Cutting a C₁₄H₁₄ dianion with one hexagon into fragments: lower bounds in the extended Hubbard model

The neutral parent is C₁₄H₁₄, with the SMILES [CH2]C(=C)C(=C)C=Cc1ccc([CH2])cc1. Its 14 carbons, numbered in that order, have one π orbital each, and the 14 bonds are 1–2–3, 4–5, 6–7–…–12, 13–14, 2–4, 4–6, 8–14 and 11–13. The Hamiltonian is H = −t Σ hᵢⱼ + U Σ nᵢ↑nᵢ↓ + V Σ (nᵢ − 1)(nⱼ − 1), where hᵢⱼ = Σσ (c†ᵢσ cⱼσ + h.c.) hops along a bond. Here t = 1, U = 3 and V = 1 on the bonds, so energies are in units of t.

We bound E₀, the lowest energy of this finite lattice model with 16 π electrons, using interacting pieces of at most six atoms.

Bounds are rounded outwards (lower ones down, upper ones up, after a tiny safety margin that can shift even round values). Gaps and percentages come from the printed numbers.

From above, the best determinant found, which breaks spin symmetry with |n↑ − n↓| up to 0.49, gives −5.678 and a matrix-product state of bond dimension 200 gives E₀ ≤ −6.776, with a hopping energy of −15.9. For a lower bound, put xᵢ = nᵢ − 1 and qᵢ = xᵢ²/2. Since Σxᵢ = 2, the on-site terms equal 3Σqᵢ + 3, and any multiple μ(Σxᵢ − 2) can be subtracted. If H is cut into pieces, E₀ is at least the sum of their lowest eigenvalues, each taken over all electron numbers N and spins S (Anderson's bound).

Start with the bonds. Each term is shared equally among those of the 14 pieces that contain it. Here μ = 3, which leaves a constant of 9. Like pieces share a row.

piece | how many | N, S | energy ≥
−h₁₂ + 3q₁ + q₂ − 3x₁ − x₂ + x₁x₂ | 4 | 2, 0 | −2.142
−h₂₄ + q₂ + q₄ − (x₂ + x₄) + x₂x₄ | 1 | 2, 0 | −2.001
−h₄₆ + q₄ + (3/2)q₆ − x₄ − (3/2)x₆ + x₄x₆ | 6 | 2, 0 | −1.934
−h₆₇ + (3/2)(q₆ + q₇) − (3/2)(x₆ + x₇) + x₆x₇ | 3 | 2, 0 | −1.766

So E₀ ≥ 9 − 4×2.142 − 2.001 − 6×1.934 − 3×1.766 = −18.471. The pieces' ground states disagree: ⟨q₄⟩ is 0.248 in {4, 6} but 0.308 in {4, 5} (the symmetry-averaged trial state has 0.194). Moving a little of a term to the piece where it contributes the higher energy raises the sum.

The next table tunes the shares, then adds a free-electron piece that spans the whole graph (its minimum is −Σ|one-electron levels|), and then lets overlapping pieces trade terms Sᵢ·Sⱼ, xᵢxⱼ and longer hops that cancel in the sum. Each entry has its own tuned μ. A piece that lies inside a larger one is dropped. A linking piece is a bond that those rings miss, with its neighbours if that makes at most six.

pieces | how many | atoms in each | equal | tuned | free piece | trades | gap/hopping energy | seconds
bonds | 14 | 2 | −18.46 | −17.95 | −10.34 | −10.34 | 22% | 2.6
stars (an atom and its neighbours) | 10 | 3–4 | −9.69 | −8.28 | −8.16 | −7.91 | 7.1% | 4.3
connected triples | 18 | 3 | −11.71 | −10.51 | −9.13 | −8.86 | 13% | 5.2
hexagons with linking pieces | 6 | 4–6 | −9.18 | −7.67 | −7.65 | −7.35 | 3.6% | 19
connected sets of four | 23 | 4 | −11.14 | −8.01 | −7.97 | −7.58 | 5.1% | 14
bonds with all their neighbours | 10 | 4–6 | −9.43 | −7.79 | −7.76 | −7.30 | 3.3% | 13

For the bonds with all their neighbours, the three steps remove 62%, 1% and 17% of the equal shares' gap.

Here is a whole certificate on the hexagons with linking pieces, with the shares from the column “tuned” rounded. Here μ = 1, which leaves a constant of 5. A piece's slack is its mean in the trial state less its bound.

piece | copies | N, S | energy ≥ | slack
−(h₁₂ + h₂₃) − 0.8h₂₄ − 0.4h₄₅ − 0.3h₄₆ + 3(q₁ + q₃) + 2.9q₂ + 1.45q₄ + 1.4q₅ + 0.25q₆ − (x₁ + x₂ + x₃) − 0.45(x₄ + x₅) − 0.05x₆ + x₁x₂ + x₂x₃ + 0.75x₂x₄ + 0.55x₄x₅ + 0.25x₄x₆ | 1 | 7, 1/2 | −2.880 | 0.062
−0.2(h₂₄ + h₆₇) − 0.6(h₄₅ + h₄₆) + 0.1q₂ + 1.4q₄ + 1.6q₅ + 1.3q₆ + 0.35q₇ − 0.45(x₄ + x₆) − 0.55x₅ − 0.2x₇ + 0.25x₂x₄ + 0.45x₄x₅ + 0.5x₄x₆ + 0.4x₆x₇ | 1 | 6, 0 | −1.482 | 0.108
−0.1h₄₆ − 0.45h₆₇ − 0.25h₇₈ + 0.15(q₄ + q₈) + q₆ + q₇ − 0.1(x₄ + x₈) − 0.25(x₆ + x₇) + 0.25(x₄x₆ + x₆x₇ + x₇x₈) | 1 | 5, 1/2 | −0.828 | 0.127
−0.35h₆₇ − 0.75h₇₈ − 0.4(h₈₉ + h₈,₁₄) + 0.45q₆ + 1.65q₇ + 2.05q₈ + 0.25(q₉ + q₁₄) − 0.25x₆ − 0.55x₇ − 0.5x₈ − 0.05(x₉ + x₁₄) + 0.35x₆x₇ + 0.75x₇x₈ + 0.45(x₈x₉ + x₈x₁₄) | 1 | 5, 1/2 | −1.779 | 0.265
−0.6(h₈₉ + h₈,₁₄) − (h₉,₁₀ + h₁₃,₁₄) − 0.4(h₁₀,₁₁ + h₁₁,₁₃) + 0.8q₈ + 2.75(q₉ + q₁₄) + 2.9(q₁₀ + q₁₃) + 0.65q₁₁ − 0.4(x₈ + x₁₁) − 0.95(x₉ + x₁₄) − (x₁₀ + x₁₃) + 0.55(x₈x₉ + x₈x₁₄) + x₉x₁₀ + x₁₃x₁₄ + 0.6(x₁₀x₁₁ + x₁₁x₁₃) | 1 | 6, 0 | −3.718 | 0.268
−0.6(h₁₀,₁₁ + h₁₁,₁₃) − h₁₁,₁₂ + 0.1(q₁₀ + q₁₃) + 2.35q₁₁ + 3q₁₂ − 0.6x₁₁ − x₁₂ + 0.4(x₁₀x₁₁ + x₁₁x₁₃) + x₁₁x₁₂ | 1 | 3, 1/2 | −2.029 | 0.109

So E₀ ≥ 5 − 2.880 − 1.482 − 0.828 − 1.779 − 3.718 − 2.029 = −7.716. The slacks add up to 0.939, which is this certificate's gap up to rounding, and 29% of that lies in the piece on {8, 9, 10, 11, 13, 14}. The best entry in the table of all the cuts gives −7.30 ≤ E₀ ≤ −6.776.